A moment bootstrap for the attractive Hubbard model on a chain with triangles and four sites per cell at n = 7/4

Spin-½ electrons move on an infinite one-dimensional lattice with sites A, B, C and D in each cell. Each cell's bonds, with the far end's cell offset in brackets, are of three types:
  α: A–B, C–D
  β: B–D, D–B(1)
  γ: B–B(1), D–D(1)
Coordination numbers are 1 for A and C, and 5 for B and D.

  H = −Σ_bonds t T_ij + Σ_sites U d_i,

with T_ij = Σ_σ (c†_iσ c_jσ + h.c.), n_i = n_i↑ + n_i↓ and d_i = n_i↑ n_i↓. Here t = 1 and U = −4. There are n = 7/4 electrons per site, or 7 per cell, and e is the ground-state energy per site. Which families of operators raise the lower bound on e most?

Bounds on e are rounded outwards (lower ones down, upper ones up). Gaps and percentages come from the rounded bounds.

For any operators O_a, the matrix ⟨O_a† O_b⟩ is positive semidefinite. The expectation values (moments) of a ground state averaged over the symmetries of H obey this. So the least energy of all symmetric moments that do, and that have the given density, is a lower bound, which a sum of squares certifies. Sites are named by position, so B1 is site B of cell 1. The equations of motion
  [c↑(A0), H] = −4 n↓(A0) c↑(A0) − c↑(B0),
  [c↑(B1), H] = −[c↑(B0) + c↑(D0) + c↑(A1) + c↑(D1) + c↑(B2)] − 4 n↓(B1) c↑(B1)
suggest which O to try.

Positive density matrices on single bonds, kept throughout, give e ≥ −4.32847. At that optimum the amplitudes g = ⟨c†_i↑ c_j↑⟩ around site B have Σg² = 0.047² + 4 × 0.234² ≈ 0.221, above Pauli's limit ⟨n↑⟩(1 − ⟨n↑⟩) = 0.759 × 0.241 ≈ 0.183. Operators are taken from windows: those of radius 0 to 2, counted in bonds, around the site B0 hold 1, 6 and 14 sites. Taking as O every c_i and c†_i in the largest window gives −4.02767. That optimum has Σg² = 0.065² + 2 × 0.101² + 2 × 0.135² ≈ 0.061. The site is empty, spin up, spin down or doubly occupied with probabilities 0.209, 0.022, 0.022 and 0.747, for which Cauchy–Schwarz allows 0.022(√0.209 + √0.747)² ≈ 0.038, so no state has these moments. Adding b_iσ = (2n_i,−σ − 1)c_iσ gives −3.88032. With windows of radius 0, 1 and 2 this bound is −4.32847, −3.94579 and −3.88032.

Upper bounds come from trial states. Uncorrelated sites, filled at random so as to minimize just the on-site terms, have energy −3.5. A BCS state (on-site pair amplitudes up to 0.32) gives e ≤ −3.79973. Matrix-product states of bond dimension 16, 40 and 100 give e ≤ −3.80600, −3.81351 and −3.81489. A gap is the distance from a lower bound to −3.81489, relative to the energy −3.5 + 3.81489 = 0.31489 gained over the uncorrelated sites.

Each round now tries every remaining family and keeps the best. One-site operators fill the window of radius 2, and the others that of radius 1, which has 8 bonds. Here a pair i, j is a bond; a triple i, j, k is any three connected sites; l is two bonds from i; ñ_i = n_i − 1; S is the spin. Adjoints and all spin components are included. The 4-site ρ is the density matrix of the sites B0 C0 D0 B1. A ground state also has ⟨[H, O]⟩ = 0, which is tried for number-conserving O of low degree whose equation needs no new moments. Trials above a size limit were skipped. Each entry is the rise of the rounded lower bound, in percent of the distance 0.06543 from −3.88032 to the upper bound, and 0 stands for anything under 0.05.
family | new moments at first | round 1 | round 2 | round 3 | round 4 | round 5 | round 6
{n_i, n_i², S_i, c†_i c_j} | 176 | 3.0 | 2.3 | 0.1 | 0 | 0 | 0
{c_i c_i, c_i c_j} | 63 | 0 | 0 | 0.2 | 0 | 0.2 | 0.3
ñ_i c_j | 127 | 31.4 | kept | kept | kept | kept | kept
S_i c_j | 145 | 28.4 | 8.3 | 5.2 | kept | kept | kept
c†_i c_j c_j | 129 | 16.4 | 14.8 | kept | kept | kept | kept
S_i S_j | 24 | 0 | 0 | 0 | 0 | 0 | 0
{c†_i b_j, b†_i b_j} | 234 | 0.5 | 0.2 | 0.1 | 0 | 0.1 | 0.1
S_i b_j | 145 | 3.5 | 2.8 | 1.9 | 0.9 | 0.6 | kept
ñ_i ñ_j c_k | 767 | 0 | 2.0 | 1.1 | 0.5 | 0.4 | not tried
c†_i c_l | 50 | 0 | 0.2 | 0 | 0 | 0 | 0
c_i c_l | 32 | 0 | 0 | 0 | 0 | 0 | 0
S_i c_l | 196 | 1.4 | 0.6 | 0.2 | 0.6 | 0.6 | 0.6
4-site ρ | 486 | 4.0 | 2.2 | 0.8 | 0.3 | 0.2 | 0.3
⟨[H, O]⟩ = 0 | 0 | 5.9 | 2.0 | 1.3 | 2.1 | kept | kept
Once ñ_i c_j is in, the gain from ñ_i ñ_j c_k grows from 0% to 2.0%. Most of what S_i c_j offered in round 1 is also supplied by ñ_i c_j.

In the ladder each row adds to those above it. The last columns are some uncertified means at one optimum. Sums and limits use their unrounded values.
added | moments | largest matrix | seconds for this solve alone | lower bound | gap | d_i on B and D | T_ij on β | T_ij on γ | S_i·S_j on β | S_i·S_j on γ | Σg² | its Cauchy–Schwarz limit
bonds only | 30 | 4 | <0.1 | −4.32847 | 163% | 0.668 | 0.935 | 0.935 | −0.137 | −0.137 | 0.221 | 0.132
c_i | 46 | 14 | <0.1 | −4.02767 | 68% | 0.747 | 0.404 | 0.541 | −0.023 | −0.033 | 0.061 | 0.038
b_i | 84 | 28 | <0.1 | −3.88032 | 21% | 0.702 | 0.272 | 0.559 | −0.014 | −0.023 | 0.053 | 0.102
ñ_i c_j | 211 | 44 | 0.1 | −3.85980 | 14% | 0.689 | 0.264 | 0.582 | −0.012 | −0.039 | 0.055 | 0.117
c†_i c_j c_j | 372 | 60 | 0.2 | −3.85012 | 11% | 0.686 | 0.251 | 0.589 | −0.023 | −0.033 | 0.055 | 0.122
S_i c_j | 578 | 76 | 0.4 | −3.84670 | 10% | 0.686 | 0.245 | 0.587 | −0.010 | −0.032 | 0.055 | 0.121
⟨[H, O]⟩ = 0 | 578 | 76 | 0.4 | −3.84533 | 9.7% | 0.680 | 0.245 | 0.606 | −0.010 | −0.034 | 0.057 | 0.125
S_i b_j | 847 | 92 | 0.9 | −3.84493 | 9.5% | 0.681 | 0.246 | 0.604 | −0.010 | −0.034 | 0.057 | 0.125
S_i c_l | 1204 | 106 | 2 | −3.84456 | 9.4% | 0.680 | 0.245 | 0.605 | −0.010 | −0.034 | 0.057 | 0.125
A spin with five neighbours has Σ_j S_i·S_j ≥ −1.75. In the row 'c_i', site B holds a spin with probability 0.044, which allows −0.077, yet the sum is −0.133. The later rows respect this to 0.01 at that site.

From the bound −3.84456 after round 6, leaving out c_i costs 0.04127; b_i costs 0.02973; ñ_i c_j costs 0.00661; c†_i c_j c_j costs 0.00655; S_i c_j costs 0.00295; ⟨[H, O]⟩ = 0 costs 0.00118; S_i b_j costs 0.00038; S_i c_l costs 0.00037.

The gap 0.02967 of the best bound splits among the terms of H by the difference of their uncertified means:
term | coefficient per site | mean in the bound | in the best trial state | part of the gap
d_i on A and C | −2 | 0.9712 | 0.9684 | 0.006
d_i on B and D | −2 | 0.6805 | 0.6898 | −0.019
T_ij on α bonds | −0.5 | 0.2324 | 0.2412 | −0.004
T_ij on β bonds | −0.5 | 0.2454 | 0.2498 | −0.002
T_ij on γ bonds | −0.5 | 0.6045 | 0.5058 | 0.049

Result: −3.84456 ≤ e ≤ −3.81489, a gap of 9.4%. The best mean-field energy found, −3.79973, is too high by 0.01516 to 0.04483.